Ising model on the square lattice, with J₁, J₂, J₃ and Y

The infinite square lattice consists of the integer points (x, y), with metric R² = x² + y². Each site has a spin σ = ±1, and H = Σ J σᵢσⱼ + Σ Y σᵢσⱼσₖσₗ, counting each pair once, with couplings labelled by symmetry class. Y acts on every image of the 4-site cluster (−1,0), (0,0), (1,0), (0,1) (4 per site).

class | R² | example | pairs per site
1 | 1 | (0,0) to (1,0) | 2
2 | 2 | (0,0) to (1,1) | 2
3 | 4 | (0,0) to (2,0) | 2

Bound the ground-state energy per site, E₀, for (J₁, J₂, J₃, Y) = (2, 1, 2, 1), (2, 1, 1, −1), (−5, 3, 1, 1), (4, 1, 1, 1) and (3, 1, −3, −1).

With spatial averages C = ⟨σᵢσⱼ⟩ and U = ⟨σᵢσⱼσₖσₗ⟩, the energy per site is E = 2J₁C₁ + 2J₂C₂ + 2J₃C₃ + 4YU. An inequality that holds in every state of a small cluster can be averaged over all the cluster's symmetry images. That makes it a linear constraint on these moments in any configuration, periodic or not. Below, a, b, c, … are the values on a cluster's sites, in order, and brackets give the classes of their pairs. Each step adds a constraint that the last optimum violates, and minimizes E again. The steps were picked from a wider search, with the final certificate known.

For (2, 1, 2, 1), E = 4C₁ + 2C₂ + 4C₃ + 4U. Term by term, E ≥ −14 at the moments (C₁, C₂, C₃, U) = (−1, −1, −1, −1).
On the straight row a (0,0), b (1,0), c (2,0) [ab, bc in class 1; ac in 3], ⟨(a+b+c)²⟩ = 3 + 4C₁ + 2C₃ ≥ 1, as the sum is odd, so L₁ = 1 + 2C₁ + C₃ ≥ 0. It was −2 at the last optimum; now linear programming gives E ≥ −10 at (0, −1, −1, −1).
On the right triangle a (0,0), b (2,0), c (1,1) [ac, bc in 2; ab in 3], (a+b+c)² ≥ 1 gives L₂ = 1 + 2C₂ + C₃ ≥ 0. It was −2; now E ≥ −8 at (0, 0, −1, −1).
On a (−1,0), b (0,0), c (1,0), d (0,1) [ab, bc, bd in 1; ad, cd in 2; ac in 3; abcd in U], ⟨(1−a)(1−b)(1−c)(1−d) + (1+a)(1+b)(1+c)(1+d)⟩ = 2 + 6C₁ + 4C₂ + 2C₃ + 2U, so L₃ = 1 + 3C₁ + 2C₂ + C₃ + U ≥ 0. It was −1; now E ≥ −7 at (0, 1/2, −1, −1).
On the sites of L₂, (a+b−c)² ≥ 1 gives L₄ = 1 − 2C₂ + C₃ ≥ 0. It was −1; now E ≥ −20/3 at (1/3, 0, −1, −1).
On the sites of L₃, ⟨(1−a)(1+b)(1−c)(1+d) + (1+a)(1−b)(1+c)(1−d)⟩ = 2 − 2C₁ − 4C₂ + 2C₃ + 2U, so L₅ = 1 − C₁ − 2C₂ + C₃ + U ≥ 0. It was −4/3; now E ≥ −14/3 at (1/3, −1/3, −1/3, −1).
On the centred square a (0,−1), b (−1,0), c (0,0), d (1,0), e (0,1) [ac, bc, cd, ce in 1; ab, ad, be, de in 2; ae, bd in 3], ⟨(a+b−c+d+e)²⟩ = 5 − 8C₁ + 8C₂ + 4C₃ ≥ 1, so L₆ = 1 − 2C₁ + 2C₂ + C₃ ≥ 0. It was −2/3; now E ≥ −22/5 at (1/5, −1/5, −1/5, −1).
On the centred square a (0,−1), b (−1,0), c (0,0), d (1,0), e (0,1), add these lines, whose means follow the arrows:
  ac + bc + cd + ce → 4C₁
  2(ab + ad + be + de) → 8C₂
  2(ae + bd) → 4C₃
  3(abcd + abce + acde + bcde) → 12U
Over 2⁵ states the least sum is −4, so L₇ = 1 + C₁ + 2C₂ + C₃ + 3U ≥ 0. It was −12/5; now E ≥ −4 at (0, 0, −1, 0).
The certificate is E + 4 = L₃ + L₄ + L₇ + (1 + C₃), in which no term is negative. From above, a search of periodic cells suggests σ = −1 only where x − y ≡ 0, 1 mod 4 (4-site cell). Per cell 4 of 8, 4 of 8 and 8 of 8 pairs are antiparallel, which matches the optimum, so E₀ = −4.
Relative to the ordering energy (a uniformly random configuration’s energy minus this one’s), 4, the gap went 250%, 150%, 100%, 75%, 67%, 17%, 10%, 0, and dropping one constraint reopens it to 10% (L₇). Dropping just L₃ or L₄ costs nothing. As C₂ = −(1/2)L₄ + (1/2)(1 + C₃), any configuration within ε of E₀ has −(1/2)ε ≤ C₂ ≤ (1/2)ε.

For (2, 1, 1, −1), E = 4C₁ + 2C₂ + 2C₃ − 4U. With L₁ to L₇, E ≥ −20/3 at (−1/3, −1/3, −1/3, 1).
On the sites of L₆, ⟨(a+b+c+d+e)²⟩ = 5 + 8C₁ + 8C₂ + 4C₃ ≥ 1, so L₈ = 1 + 2C₁ + 2C₂ + C₃ ≥ 0. It was −2/3; now E ≥ −6 at (−1, 0, 1, 1).
On (0,0), (1,0), (0,1) [ab, ac in 1; bc in 2], (a+b+c)² ≥ 1 gives L₉ = 1 + 2C₁ + C₂ ≥ 0. It was −1, but (−1/2, 0, 0, 1) still reaches −6.
On the sites of L₃, ⟨(1−a)(1−b)(1−c)(1+d) + (1+a)(1+b)(1+c)(1−d)⟩ = 2 + 2C₁ − 4C₂ + 2C₃ − 2U, so L₁₀ = 1 + C₁ − 2C₂ + C₃ − U ≥ 0. It was −1/2; now E ≥ −40/7 at (−3/7, −1/7, 1/7, 1).
On a (−1,0), b (0,0), c (1,0), d (0,1), add:
  bd → C₁
  −ac → −C₃
  −abcd → −U
Over 2⁴ states the least sum is −1, so L₁₁ = 1 + C₁ − C₃ − U ≥ 0. It was −4/7; now E ≥ −28/5 at (−1/5, −1/5, −1/5, 1).
On the sites of L₇, add:
  −(ac + bc + cd + ce) → −4C₁
  2(ab + ad + be + de) → 8C₂
  2(ae + bd) → 4C₃
  −3(abcd + abce + acde + bcde) → −12U
Over 2⁵ states the least sum is −4, so L₁₂ = 1 − C₁ + 2C₂ + C₃ − 3U ≥ 0. It was −12/5; now E ≥ −4 at (−1/2, 0, 0, 1/2).
The certificate is E + 4 = (4/3)L₈ + L₁₀ + L₁₁ + (2/3)L₁₂. Take σ = −1 only where 2x + y ≡ 0, 1 mod 4 (4-site cell). Per cell 6 of 8, 4 of 8 and 4 of 8 pairs are antiparallel, which matches the optimum, so E₀ = −4.
Relative to the ordering energy, 4, the gap went 67%, 50%, 50%, 43%, 40%, 0, and dropping one constraint reopens it to 40% (L₁₂). Dropping just L₈, L₁₀ or L₁₁ costs nothing. For general couplings the multipliers are (3J₁ + 2J₂ + 2J₃ + 2Y)/6 on L₈, (J₁ − 2J₂ + 2J₃ − 2Y)/4 on L₁₀, (J₁ − 2J₃ − 2Y)/2 on L₁₁ and (2J₂ + 2J₃ − 3J₁ − 10Y)/12 on L₁₂. Varying J₃ alone, the proof holds for −1 ≤ J₃ ≤ 2. Below −1 the structure is beaten by σ = −1 only where y ≡ 0 mod 2 (2-site cell), with moments (0, −1, 1, 0). Above 2 it is beaten by σ = −1 only where x − y ≡ 0, 1 mod 4 (4-site cell), with moments (0, 0, −1, 0).

For (−5, 3, 1, 1), E = −10C₁ + 6C₂ + 2C₃ + 4U. With L₁ to L₁₂, E ≥ −12 at (1, 0, 1, −1).
On the sites of L₉, (b+c−a)² ≥ 1 gives L₁₃ = 1 − 2C₁ + C₂ ≥ 0. It was −1; now E ≥ −7 at (1/2, 0, 0, −1/2).
The certificate is E + 7 = (3/4)L₅ + (1/6)L₆ + (13/12)L₇ + 5L₁₃. Take σ = −1 only where y ≡ 0, 1 mod 4 (4-site cell). Per cell 2 of 8, 4 of 8 and 4 of 8 pairs are antiparallel, which matches the optimum, so E₀ = −7.
Relative to the ordering energy, 7, the gap went 71%, 0, and dropping one constraint reopens it to 17% (L₅), 2.0% (L₆), 27% (L₇) or 71% (L₁₃). The simpler choice of σ = −1 only where y ≡ 0 mod 2 (2-site cell) has moments (0, −1, 1, 0), so the certificate's nonzero term is L₅ = 4, and it lies (3/4)·4 = 3 above the lower bound.

For (4, 1, 1, 1), E = 8C₁ + 2C₂ + 2C₃ + 4U. With L₁ to L₁₃, E ≥ −8 at (−1, 1, 1, −1).
The certificate is E + 8 = (3/2)L₃ + (1/2)L₄ + (7/2)(1 + C₁) + (5/2)(1 + U). Take σ = −1 only where x + y ≡ 0 mod 2 (2-site √2×√2 cell). Per cell 4 of 4, 0 of 4 and 0 of 4 pairs are antiparallel, which matches the optimum, so E₀ = −8.
For general couplings the multipliers are (J₂ + 2J₃)/2 on L₃, (2J₃ − J₂)/2 on L₄, (4J₁ − 3J₂ − 6J₃)/2 on (1 + C₁) and (8Y − J₂ − 2J₃)/2 on (1 + U). Varying Y alone, the proof holds for Y ≥ 3/8.

For (3, 1, −3, −1), E = 6C₁ + 2C₂ − 6C₃ − 4U. With L₁ to L₁₃, E ≥ −8 at (0, −1, 1, 0).
The certificate is E + 8 = L₉ + 4L₁₁ + (1 + C₂) + 2(1 − C₃). Take σ = −1 only where y ≡ 0 mod 2 (2-site cell). Per cell 2 of 4, 4 of 4 and 0 of 4 pairs are antiparallel, which matches the optimum, so E₀ = −8.
Relative to the ordering energy, 8, dropping one constraint reopens the gap to 65% (L₁₁). Dropping just L₉ costs nothing. The simpler choice of σ = +1 everywhere has moments (1, 1, 1, 1), so the certificate's nonzero terms are L₉ = 4 and 1 + C₂ = 2, and it lies 4 + 2 = 6 above the lower bound.

The searches whose results were kept took 0.6 s.